A spin glass with local fields on the square lattice, repeating every 24 sites

The infinite square lattice consists of the integer points (x, y), with metric R² = x² + y². Spins σ = ±1 have H = −Σ J σσ′ − Σ η σ, with bonds on the pairs at R² = 1. The couplings have periods (6,0) and (0,4). Counting x from 0 along each row, the rows y = 0 to 3 of a cell are abcdef, ghijkl, mnopqr, stuvwx. Two letters name a bond, which may cross into the next cell. Unless listed, J = 1 and η = 0.

Sample 1: J = −1 on bt, cu, gm; η = −1 on i, m, v; η = 1 on w; η = −2 on h, x; η = 2 on b, e, f, s.
Sample 2: J = −1 on ag, cu, gm, vw; η = −1 on e, f; η = 1 on k; η = −2 on h, j; η = 2 on u, v, w.
Sample 3: J = −1 on bc, ew, fl, gh, gl, ou; η = −1 on l, m, r, s; η = −2 on k; η = 2 on f, h, j, n.
Sample 4: J = −1 on as, ek, ew, vw, wx; η = −1 on a, q; η = 1 on c, e, w; η = −2 on s; η = 2 on d, f, k.

Bound each sample's ground-state energy per cell, E₀, over all configurations of the infinite lattice.

Per cell, E = −S + 2W, where S is the sum of the strengths |J| and |η|, and W is that sum over the broken (positive) terms. A loop with a negative product of J, or a path [a…b] with a negative product of J and its two end fields, must break one of these terms. If such loops and paths are weighted so that those through each term add to at most its strength, their total weight is at most W. Those tried here repeat no letter, paths have at most 6 terms, and loops must close in the infinite lattice.

Sample 1 has S = 64. Its shortest candidates have 3 terms ([bh], [fx], [ms], [sx], [vw], [wx]), and the best weights give W ≥ 5. Breaking bh, fx, ms, sx, w in every cell (a single letter is a field) would pay for these, but gives abts no break. Allowing up to 4, 5 terms (18, 60 candidates) gives 9, 10.
The certificate puts weight 1 on [bh], [fx], [ms], [sx], [vw], abts, cdvu, glrm, [bci], [fagh]. So E₀ ≥ −64 + 2·10 = −44.
Setting σ = +1 on the whole cell breaks bt, cu, gm, h, i, m, v, x, so W = 10 and E₀ = −44. The shortest loops and paths proved 50% of W.

Sample 2 has S = 61. Its shortest candidates have 3 terms ([ek], [ew], [jk], [vw]), and the best weights give W ≥ 3. Breaking vw, e, k in every cell would pay for these, but gives abhg no break. Allowing up to 4, 5 terms (20, 47 candidates) gives 8, 9.
The certificate puts weight 1 on [ew], [jk], abhg, bcut, glrm, pqwv, [fxw], [jdv], [hnou]. So E₀ ≥ −61 + 2·9 = −43.
Setting σ = +1 only on u, v breaks ag, dv, gm, ou, pv, tu, k, w, so W = 9 and E₀ = −43. The shortest loops and paths proved 33% of W.

Sample 3 has S = 62. Its shortest candidates have 3 terms ([jk], [mn]), and the best weights give W ≥ 2. Breaking jk, mn in every cell would pay for these, but gives abhg no break. Allowing up to 4, 5 terms (23, 59 candidates) gives 10, 11.
The certificate puts weight 1 on [jk], [mn], abhg, bcut, dewv, eflk, glrm, opvu, [fxr], [nts], [jpqk]. So E₀ ≥ −62 + 2·11 = −40.
Setting σ = −1 only on k, l breaks bc, ek, ew, gh, jk, kq, lr, ou, m, r, s, so W = 11 and E₀ = −40. The shortest loops and paths proved 18% of W. A ground state can break terms with spare strength only at zero density, and here these are af, as, cd, ci, dj, hi, hn, ij, io, ms, no, qr, qw, sx, wx, f, h, l.

Sample 4 has S = 61. Its shortest candidates have 3 terms ([af], [as], [ek], [ew], [kq], [qw]), and the best weights give W ≥ 3. Breaking a, e, q in every cell would pay for these, but gives abts no break. Allowing up to 4, 5, 6 terms (21, 52, 148 candidates) gives 7, 7, 8.
The certificate puts weight 1 on [af], [ew], [kq], abts, dekj, pqwv, [fxs], [klgms]. So E₀ ≥ −61 + 2·8 = −45.
Setting σ = −1 only on s, w breaks ek, ms, qw, st, sx, a, q, w, so W = 8 and E₀ = −45. The shortest loops and paths proved 38% of W.

All this took 0.3 s, with the cell's loops and paths already listed.